Extended Bose–Hubbard model on the chain at fixed chemical potential: moment bootstrap

Each site of the infinite chain holds any number of bosons, n = b†b. A site has 2 neighbours.
H = −Σ_⟨ij⟩ (b_i†b_j + h.c.) + (3/2) Σ_⟨ij⟩ n_i n_j + 3 Σ n_i(n_i − 1) − 5 Σ n_i.
Bound e, the lowest energy per site over all particle numbers.

Bounds and proved ranges are rounded outwards (lower ends down, upper ends up). Gaps come from the rounded bounds.

For a first lower bound, dropping (b_i − b_j)†(b_i − b_j) ≥ 0 and n_i n_j ≥ 0 from every bond leaves 3n(n − 1) − 7n on each site. For n = 0, 1, 2, … this convex function starts 0, −7, −8, −3, 8, so e ≥ −8.

Trial states give the upper bounds −3.902 from a mean-field product with ⟨n⟩ = 1.01 and |⟨b⟩| = 0.80; −4.151 from a product of clusters of 4 sites; −4.174, −4.278, −4.286 and −4.287 from matrix-product states of bond dimension 2, 4, 8 and 12.

The bootstrap works with the moments of a large periodic lattice's ground state, which stays a ground state when averaged over the space group, complex conjugation and the global phase. Let 1 be a neighbour of site 0, and average over the choices. Then
e = −5⟨n⟩ + 3⟨b†²b²⟩ − 2⟨b₀†b₁⟩ + (3/2)⟨n₀n₁⟩.
Minimizing this under constraints that the ground state obeys gives a lower bound. For any operators O, the matrix ⟨O†O′⟩ is positive (positivity), and ⟨[H, O]⟩ = 0 (stationarity). As no O can lower the energy, the matrix G(O, O′) = ½⟨O†[H, O′] + O′†[H, O]⟩ is positive too (stability). For example,
G(b, b) = 5⟨n⟩ − 6⟨b†²b²⟩ + 2⟨b₀†b₁⟩ − 3⟨n₀n₁⟩
G(b†, b†) = −5 + 10⟨n⟩ + 6⟨b†²b²⟩ − 2⟨b₀†b₁⟩ + 3⟨n₀n₁⟩
G(n, n) = 2⟨b₀†b₁⟩
G(b², b²) = 4⟨b†²b²⟩ − 12⟨b†³b³⟩ + 4⟨b₀†²b₀b₁⟩ − 6⟨b₀†²b₁†b₀²b₁⟩
G(b†b², b†b²) = −⟨b†²b²⟩ − 13⟨b†³b³⟩ − 6⟨b†⁴b⁴⟩ + 4⟨b₀†²b₀b₁⟩ − 3⟨b₀†²b₁†b₀²b₁⟩ + 2⟨b₀†³b₀²b₁⟩ − 3⟨b₀†³b₁†b₀³b₁⟩
G(b†², b†²) = −8 + 68⟨n⟩ + 68⟨b†²b²⟩ + 12⟨b†³b³⟩ − 8⟨b₀†b₁⟩ + 24⟨n₀n₁⟩ − 4⟨b₀†²b₀b₁⟩ + 6⟨b₀†²b₁†b₀²b₁⟩
G(b, b†b²) = −⟨b†²b²⟩ − 6⟨b†³b³⟩ + 2⟨b₀†²b₀b₁⟩ − 3⟨b₀†²b₁†b₀²b₁⟩

The first rung is positivity for the operators 1, b₀², b₀³, and b, b† and n on site 0 and its 2 neighbours. Later rungs add stationarity and stability, which grow with the moments in use, and these groups of operators with their adjoints (not counting any that the first rung has):
hops (16 operators): b_i†b_j, n_j on bonds with an end within two steps
far (24 operators): b within seven steps
two-step (6 operators): b_i†b_k for two-step paths that contain site 0
cubics (70 operators): b_i, n_i b_i, n_i b_j, b_i†b_j² on the hops' bonds
pairs (25 operators): b_i², b_i b_j there
quartics (37 operators): b_i†²b_i², b_i†²b_i b_j, n_i n_j there
integers: ⟨O†(n₀ − m)(n₀ − m − 1)O′⟩ is positive, for m = 0…3 and O of degree 2 or less
Each dual certificate is checked in interval arithmetic. Its residual is controlled by a priori bounds ⟨b†ᵏbᵏ⟩ ≤ 2.2, 2.6, 2.0, 1.3, … for k = 1, 2, …, which follow from G(bᵏ, bᵏ) ≥ 0.

Each row keeps the earlier constraints. Where there was a choice, the first column shows the gap that each candidate would leave, and the best was taken. Gaps to −4.287 are relative to the size of the best trial state's hopping energy, which is 1.40.
gap if added | added | moments | largest matrix | e ≥ | gap | seconds (other candidates excluded)
– | first rung | 7 | 4 | −5.556 | 91% | 0.02
– | stationarity and stability | 13 | 4 | −5.556 | 91% | 0.02
hops 14%, far 91%, two-step 62%, cubics 33%, pairs 91%, quartics 87%, integers 86% | hops | 83 | 20 | −4.478 | 14% | 0.06
far 14%, two-step 13%, cubics 8.2%, pairs 9.4%, quartics 7.5%, integers 14% | quartics | 228 | 57 | −4.392 | 7.5% | 0.2
far 7.5%, two-step 6.4%, cubics 5.5%, pairs 6.9%, integers 7.3% | cubics | 842 | 57 | −4.364 | 5.5% | 1
far 5.4%, two-step 4.6%, pairs 5.5%, integers 5.3% | two-step | 907 | 63 | −4.352 | 4.6% | 2
far 4.5%, pairs 4.6%, integers 4.4% | integers | 965 | 63 | −4.348 | 4.4% | 2
far 4.3%, pairs 4.3% | pairs | 1057 | 63 | −4.347 | 4.3% | 3
– | far | 1222 | 63 | −4.346 | 4.2% | 5
The last rung has 93 stationarity equations. Its gap is 8.0% without stability, 7.8% without hops, 5.9% without quartics, 5.1% without two-step, 5.0% without cubics, 4.5% without integers, 4.4% without stationarity, 4.3% without pairs and 4.3% without far.

Some optimal moments of the first and last rungs follow. They are uncertified, and quantities at an optimum use their unrounded values. Extremizing a moment on the last rung, with the energy held below the best trial state's, proves a range for it. A dash marks a first-rung moment that isn't in e, or a range that wasn't calculated.
moment | first rung | last rung | proved range
⟨n⟩ | 1.11 | 1.02 | 0.93 to 1.13
⟨b†²b²⟩ | 0.12 | 0.31 | 0.20 to 0.48
⟨b₀†b₁⟩ | 1.11 | 0.77 | 0.65 to 0.90
⟨n₀n₁⟩ | 1.235 | 0.920 | –
⟨b†³b³⟩ | – | 0.026 | –
At the last optimum, G(b, b†b²)² ≤ G(b, b) G(b†b², b†b²) reads 0.0620² ≤ 2.03 × 0.767. The bounds leave open whether the density is exactly 1. In all, −4.346 ≤ e ≤ −4.287. Fitted to the last rung's moments, the operator A ≈ b₀ + 1.4n₀b₀ − 0.85 Σ_j b_j + 0.058n₀ Σ_j b_j − 0.17 Σ_j n_j b_j has ⟨A†A⟩ = 0.038 before rounding, against 1.0 for its first term alone, so its square is a nearly tight constraint.

With stationarity, stability, hops, quartics and cubics added, at other chemical potentials:
coefficient of Σ n | e ≥ | trial state's e | ⟨n⟩
−2 | −1.743 | −1.673 | 0.56 to 0.84
−7/2 | −2.95 | −2.83 | 0.73 to 1.01
−13/2 | −6.03 | −5.91 | 1.05 to 1.34
−8 | −7.95 | −7.81 | 1.22 to 1.51